Stability against breakup of π⁺ π⁺ e⁻ e⁻

Four point charges move in continuous three-dimensional space, with H = Σ pᵢ²/2mᵢ + Σᵢ<ⱼ qᵢqⱼ/rᵢⱼ and ħ = 1. Particles 1 to 4 are π⁺, π⁺, e⁻, e⁻, with charges +1, +1, −1, −1 and masses 273.13, 273.13, 1, 1 in electron masses, so that energies are in hartree. Only Coulomb forces act, and nothing decays. E is the bottom of the spectrum, at zero total momentum, with identical particles symmetric in space. Labels such as 13 name groups of particles. Is there a bound state, and by how much?

All bounds are rounded outwards (lower ones down, upper ones up), with T and the required −V rounded up. Percentages come from the printed numbers and, except the first trial function's, are rounded down.

By the HVZ theorem the continuum starts at the lowest breakup into two fragments. A trial energy proves binding only against lower bounds on those. A fragment with no attraction counts as 0, and a pair with attraction −g/r and ν = 1/mᵢ + 1/mⱼ has −g²/(2ν). Triples are bounded below by a verified local energy (Barta) or by their pairs. Upper bounds come from Gaussians or from their own breakups. Rounded outwards:
13 (π⁺ e⁻), 14, 23, 24: g = 1, ν = 1/273.13 + 1, energy [−0.49818, −0.49817]
123 (π⁺ π⁺ e⁻), 124: [−0.58873, −0.58755], at least 17% below its pair 13
134 (π⁺ e⁻ e⁻), 234: [−0.52821, −0.52570], at least 5.5% below its pair 13

The breakups, up to symmetry, are:
fragments | their charges | energy
13 + 24 | 0, 0 | [−0.99636, −0.99634]
123 + 4 | +1, −1 | [−0.58873, −0.58755]
134 + 2 | −1, +1 | [−0.52821, −0.52570]
12 + 34 | +2, −2 | 0
The lowest is 13 + 24.

A first trial function is exp(−Σ aᵢⱼrᵢⱼ²), with a₁₃ = a₁₄ = a₂₃ = a₂₄ = 0.12 and the rest zero. Its kinetic energy is (3/2)Σaν ≈ (3/2)(4 × 0.12 × 1.004) ≈ 0.723. Each ⟨1/r⟩ is √(8/(πΩ)), where Ω is the pair's resistance in a network of conductances aᵢⱼ: Ω₁₂ = 8.333, Ω₁₃ = Ω₁₄ = Ω₂₃ = Ω₂₄ = 6.250, Ω₃₄ = 8.333. The potential energy is 0.5528 − 4 × 0.6383 + 0.5528 ≈ −1.448. The total, about −0.725, is 27% short of −0.99636.

Sums of such Gaussians, symmetrized and with every aᵢⱼ locally optimized as a random search adds terms, under a growing cap on their widths, give in ball arithmetic the upper bounds U. Margins are relative, and rounded down.
Gaussians | U | margin below −0.99636 | seconds
1 | −0.948 | −4.86% | 0.03
3 | −1.089 | 9.29% | 0.3
8 | −1.128 | 13.2% | 0.9
20 | −1.14205 | 14.6% | 2.1
60 | −1.14531 | 14.9% | 4.5
200 | −1.14572 | 14.9% | 19

U first passes −0.99636 with three Gaussians. The system is bound, by at least 0.149. A separate comparison with the clamped-nuclei curve of H₂ gives E ≥ −1.1495, so the binding energy is at most 0.154.

In the last trial state (⟨1/r⟩ is rounded so as to raise the energy, and ⟨r⟩ is uncertified):
pairs | qᵢqⱼ | ⟨1/r⟩ | ⟨r⟩ | ⟨r⟩ of the pair alone
12 | +1 | 0.67673 | 1.53 | –
13, 14, 23, 24 | −1 | 0.88352 | 1.62 | 1.51
34 | +1 | 0.56603 | 2.26 | –
Its potential energy is thus V ≤ −2.2913, and its kinetic energy is found to be T ≤ 2.1341/m₁ + 2.1341/m₂ + 0.56501/m₃ + 0.56501/m₄. For other masses the same state, best dilated, gives E ≤ −V²/(4T). That proves binding if it's below each breakup whose fragments don't have opposite charges, since a 1/r tail binds any that do. For example:
change | T | E ≤ | those breakups ≥ | verdict
m₃ × 0.5 | 1.7107 | −0.7672 | −0.7478 (13 + 24) | bound
m₃ × 0.9 | 1.2085 | −1.0860 | −0.9467 (13 + 24) | bound
m₃ × 1.1 | 1.0943 | −1.1994 | −1.0460 (13 + 24) | bound
m₃ × 2 | 0.86315 | −1.5206 | −1.4910 (13 + 24) | bound
At the original masses it's enough that −V ≥ 2.1369 > √(4 × 1.1457 × 0.99636). The repulsions add up to at most 1.243 and can only raise thresholds, so they could all be 12% stronger.